Gap at charge neutrality of a Dirac cone in a rectangular superlattice with plane group pm

In the infinite plane, H = σ·p + U + mσz with p = −i∇ and

U = 0.3 C₂ − 0.3 C₃
m = 0.5 − 0.3 C₁
C₁ = cos x
C₂ = sin y
C₃ = cos x cos y

The coordinates are the phases of the reciprocal basis vectors b₁ and b₂, the second anticlockwise of the first, and energies are in units of ħ|b₁| times the cone's velocity. Reciprocal vectors G = (h, j) have integer entries, and |G|² = h² + 2j². Number the bands in order as …, −1, 1, …, continuing from the bare cones. Bound Δ = min E₁(k) − max E₋₁(k). Γ is the point k = 0.

Bounds, including those on ‖W‖ and |k| below, are rounded outwards (lower ones down, upper ones up). Percentages and bounds on Δ come from the printed numbers.

Subdivision bounds the two entries of W = U + mσz: −0.23 ≤ 0.5 − 0.3 C₁ + 0.3 C₂ − 0.3 C₃ ≤ 1.23 and −1.23 ≤ −0.5 + 0.3 C₁ + 0.3 C₂ − 0.3 C₃ ≤ 0.23. So ‖W‖ ≤ 1.23.

H has no lowest level, so a truncated matrix A gives no bound by itself. In the window |E| < 0.91, and for |k| ≤ 0.867, an omitted wave keeps a margin d = |G| − 0.867 − 1.23 − 0.91. If every d is positive, the omitted block of H − E has an inverse between ±1/d, even while W is being switched on. So by the Schur complement, with N states kept, bands −1 and 1 lie between levels N/2 and N/2 + 1 of A − R and the same levels of A + R, where R = Σ W|p⟩⟨p|W/d over the omitted states. A bound counts only if it falls inside the window. Where a coarse search puts the edges:

states | least d | E₋₁ at (0, 0), in A | certified | E₁ at (0, 0), in A | certified
22 | (√6 − 0.867) − 2.14 ≈ −0.56 | −0.4330 | no bound | 0.4330 | no bound
46 | (√11 − 0.867) − 2.14 ≈ 0.31 | −0.43235 | [−0.43255, −0.43215] | 0.43235 | [0.43215, 0.43255]

In A, E₋₁ is too low with 22 states, and E₁ is too high with 22 states. The lattice's symmetries, with the spin turned to match and time reversed for each reflection, leave 1/2 of the zone, a quadrilateral with corners X = (1/2, 0), X′ = (−1/2, 0), S = (1/2, 1/2) and S′ = (−1/2, 1/2).

k | bare cones | E₋₁ | E₁
(0, 0) | 0, 0 | [−0.433, −0.432] | [0.432, 0.433]
X | −0.50, 0.50 | [−0.529, −0.525] | [0.526, 0.528]
(0, 1/2) | −0.71, 0.71 | [−0.748, −0.745] | [0.745, 0.748]
S | −0.87, 0.87 | [−0.795, −0.783] | [0.785, 0.793]

A is affine in k. On a triangle, the top Ritz value of A + R in the centre's states up to band −1 is convex, and so greatest at a corner. Six triangles give E₋₁ ≤ −0.395, as the worst cell keeps the better bound that the same test gave on a larger cell, from which it was cut:

corners | top Ritz value there | bound kept from a larger cell
(0, 0), X′, (−1/4, 1/8) | −0.380, −0.494, −0.490 | −0.395 on (0, 0), X′, (0, 1/4)
(0, 0), (−1/4, 1/8), (0, 1/4) | −0.395, −0.482, −0.521 | –
(0, 1/4), X′, S′ | −0.482, −0.426, −0.738 | –
(0, 1/4), S, S′ | −0.533, −0.676, −0.673 | –
X, (0, 0), (0, 1/4) | −0.457, −0.395, −0.478 | –
X, S, (0, 1/4) | −0.425, −0.739, −0.482 | –

For E₁, add to A − R a large multiple of the projector on the centre's states up to band −1. By its rank, the least eigenvalue is still at most the level that bounds E₁. That is concave, and so least at a corner. Six triangles give E₁ ≥ 0.395, as the worst cell keeps the better bound that the same test gave on a larger cell, from which it was cut:

corners | least eigenvalue there | bound kept from a larger cell
(0, 0), X′, (0, 1/4) | 0.395, 0.456, 0.477 | –
(0, 1/4), X′, S′ | 0.481, 0.424, 0.738 | –
(0, 1/4), S, S′ | 0.533, 0.670, 0.673 | –
(1/4, 1/8), (0, 0), (0, 1/4) | 0.482, 0.395, 0.520 | –
X, (0, 0), (1/4, 1/8) | 0.493, 0.379, 0.490 | 0.395 on X, (0, 0), (0, 1/4)
X, S, (0, 1/4) | 0.425, 0.737, 0.481 | –

Conversely, E₋₁ ≥ −0.43255 at Γ and E₁ ≤ 0.43255 there too, so Δ ≤ 0.86510. The slack is the distance to that, as a share of its size. Now bisect the worst cell repeatedly, each half keeping its parent's bound if that is better.

triangles | max E₋₁ ≤ | min E₁ ≥ | Δ ≥ | slack | time
6 + 6 | −0.395 | 0.395 | 0.790 | 8.7% | 69 ms
24 + 24 | −0.426 | 0.426 | 0.852 | 1.5% | 0.3 s
100 + 100 | −0.43215 | 0.43215 | 0.86430 | 0.092% | 1.4 s

So 0.86430 ≤ Δ ≤ 0.86510. Discarding the cells whose bounds rule them out puts the maximum within 0.045 of Γ and the minimum within 0.045 of Γ, up to symmetry.